Second-order bounds on the occupation of 2bg in trans-diphosphene

trans-Diphosphene, HPPH, is a chain H–P–P–H with dihedral angle τ (0° is cis), with its middle bond along z, lying in the yz plane when planar. It has P–H = 1.44 Å, P–P = 2.04 Å, ∠HPP = 94° and τ = 180°. Ĥ is the Coulomb Hamiltonian of 10 electrons (22 more are frozen) in 9 orbitals: 5bu² 6bu² 6ag² 7ag² 2au² of Hartree–Fock (RHF) in cc-pVDZ, and the 4 virtual combinations closest to the STO-3G space. Its rounded integrals define a finite-basis problem, not the continuum one. Energies are in Eh, with totals counted from E(RHF) = −682.612 Eh. The Fock levels are 5bu −0.715 (68% on P), 6bu −0.489 (82% on P), 6ag −0.477 (59% on P), 7ag −0.366 (92% on P), 2au −0.352 (100% on P), 2bg 0.105 (100% on P), 7bu 0.342 (81% on P), 8ag 0.433 (61% on P) and 8bu 0.442 (69% on P). Percentages are uncertified weights of orbitals on sets of like atoms and, below, of vectors in excitations i → a of the RHF determinant (only the largest are listed).

ψ is the lowest of 1402 ¹Ag states (in C₂h), and A is the occupation of 2bg, the number of electrons in that orbital. Operators are projected on these states. Enclose ⟨A⟩ in ψ with a width quadratic in the error of the trial states φ: configuration interaction truncated by excitation rank. A sharp floor under the second level may be used. Bounds are rounded outwards. Widths are taken from the printed bounds; other table entries, intermediate steps and diagnostics use unrounded values.

As exceptions, shares of the width and ratios quoted in the text come from the printed numbers. The bound s on the sine of φ's angle to ψ is rounded up.

The one-electron matrix of A has the rounded eigenvalues 0 (×8), 1. Filling the unrounded ones from either end with 5 pairs gives A₋ = 0 ≤ A ≤ A₊ = 2. The second ¹Ag level (85% 7ag² → 2bg²), rounded down, is β = 0.338. A verified Cholesky factorization of Ĥ − β plus a rank-one term proves that only ψ lies below it (this step needs the whole matrix, and is not timed below). Let E and a be the means in φ, r = (Ĥ − E)φ, σ = ‖r‖ and f = (A − a)φ. By Temple and Eckart, the sine of φ's angle to ψ is at most s = σ/√(σ² + (β − E)²).

For x ⊥ φ, subtracting [Ĥ, |x⟩⟨φ| − |φ⟩⟨x|] from A leaves ⟨A⟩ unchanged since ψ is an eigenstate (the hypervirial theorem). In φ, the mean becomes a′ = a − 2⟨r, x⟩ and the spread ρ = ‖f − Kx‖, where K is Ĥ − E projected off φ. Splitting ψ along and across φ then puts ⟨A⟩ between a′ ∓ 2sρ + s²(A∓ − a′ ∓ 2σ‖x‖), and solving Kx ≈ f removes the term linear in s.

CISDTQ5 has E = −0.0738 and σ = 0.01275, so s = 0.01275/√(0.01275² + 0.4118²) ≈ 0.0310. It has a = 0.07962, ‖f‖ = 0.3714 and ⟨r, f⟩ = 0. On f, K has mean 0.67669 and root mean square 0.73219, so the best multiple is x = (0.67669/0.73219²) f = 1.26 f, with ρ = 0.3714×√(1 − (0.67669/0.73219)²) ≈ 0.142. With x minimizing ρ among m vectors f, Kf, …:
m | ms | ρ | ‖x‖ | a′ | 2sρ | lower | upper
0 | – | 0.371 | 0 | 0.07962 | 0.0230 | 0.056 | 0.105
1 | 8 | 0.142 | 0.469 | 0.07962 | 0.00878 | 0.070 | 0.091
2 | 22 | 0.0734 | 0.595 | 0.08014 | 0.00454 | 0.075 | 0.087
4 | 35 | 0.0186 | 0.662 | 0.07979 | 0.00115 | 0.0785 | 0.0828
8 | 51 | 0.00124 | 0.670 | 0.07983 | 7.69×10⁻⁵ | 0.0796 | 0.0818
16 | 74 | 9.07×10⁻⁶ | 0.670 | 0.07983 | 5.61×10⁻⁷ | 0.0797 | 0.0817

At m = 8 the bounds are 0.07983 − 7.69×10⁻⁵ − 0.000957×(0.080 + 0.017) and 0.07983 + 7.69×10⁻⁵ + 0.000957×(1.920 + 0.017). The two terms in ρ are then 7.0% of the width, against 94% at m = 0. The last x is 89% 2au² → 2bg², and its largest contributions to a′ − a are 1.7×10⁻⁵ (6ag² 7ag² 2au² → 2bg² 7bu² 8bu²), 1.5×10⁻⁵ (6bu 6ag² 7ag 2au² → 2bg² 7bu² 8ag 8bu) and 1.5×10⁻⁵ (6bu² 6ag² 2au² → 2bg² 7bu² 8ag²).

Diagonalization gives 0.079865, from which these errors are counted. Each row uses the first m within 15% of its best width, and the last column divides its width by 0.0799, the distance from RHF's 0 to the uncertified true 0.0799 (A₋ or A₊ marks a bound no better than that):
φ | dimension | σ | s | error of a | of the last a′ | width at m = 0 | m used | lower | upper | relative width
RHF | 1 | 0.281 | 0.640 | −0.080 | −0.080 | 0.82 | 0 | A₋ | 0.82 | 10
CISD | 72 | 0.0885 | 0.213 | −0.012 | −0.0035 | 0.31 | 8 | 0.06 | 0.17 | 1.4
CISDT | 286 | 0.0822 | 0.198 | −0.011 | −0.0031 | 0.28 | 8 | 0.069 | 0.157 | 1.1
CISDTQ | 734 | 0.0159 | 0.0387 | −0.00036 | −5.7×10⁻⁵ | 0.062 | 8 | 0.0795 | 0.0829 | 0.043
CISDTQ5 | 1138 | 0.0127 | 0.0310 | −0.00024 | −3.4×10⁻⁵ | 0.049 | 8 | 0.0796 | 0.0818 | 0.028
CISDTQ56 | 1351 | 0.00138 | 0.00336 | −2.2×10⁻⁶ | −2.3×10⁻⁷ | 0.0051 | 16 | 0.079863 | 0.079887 | 0.00030

For RHF the commutator gains less than 15%. From CISD to CISDTQ56, s falls 63-fold, the plain width 61-fold and the corrected one 4600-fold. The largest changes of occupation from RHF are 6ag −0.028, 2au −0.073, 2bg +0.080, 7bu +0.031 and 8ag +0.022 (uncertified).

Changing P–P from 2.04 Å, with new orbitals, CISDTQ56 gives:
P–P | RHF | range | s | m | ρ | a′ | lower | upper
1.80 Å | 0 | [0, 2] | 0.0020 | 16 | 4.7×10⁻⁶ | 0.0530644 | 0.0530641 | 0.0530721
2.40 Å | 0 | [0, 2] | 0.0079 | 16 | 5.6×10⁻⁵ | 0.13685 | 0.13684 | 0.13697
2.80 Å | 0 | [0, 2] | 0.019 | 16 | 0.00028 | 0.22210 | 0.22200 | 0.22269
3.30 Å | 0 | [0, 2] | 0.039 | 16 | 0.0013 | 0.3452 | 0.3445 | 0.3478

So ⟨A⟩ rises at each step from 1.80 Å to 3.30 Å.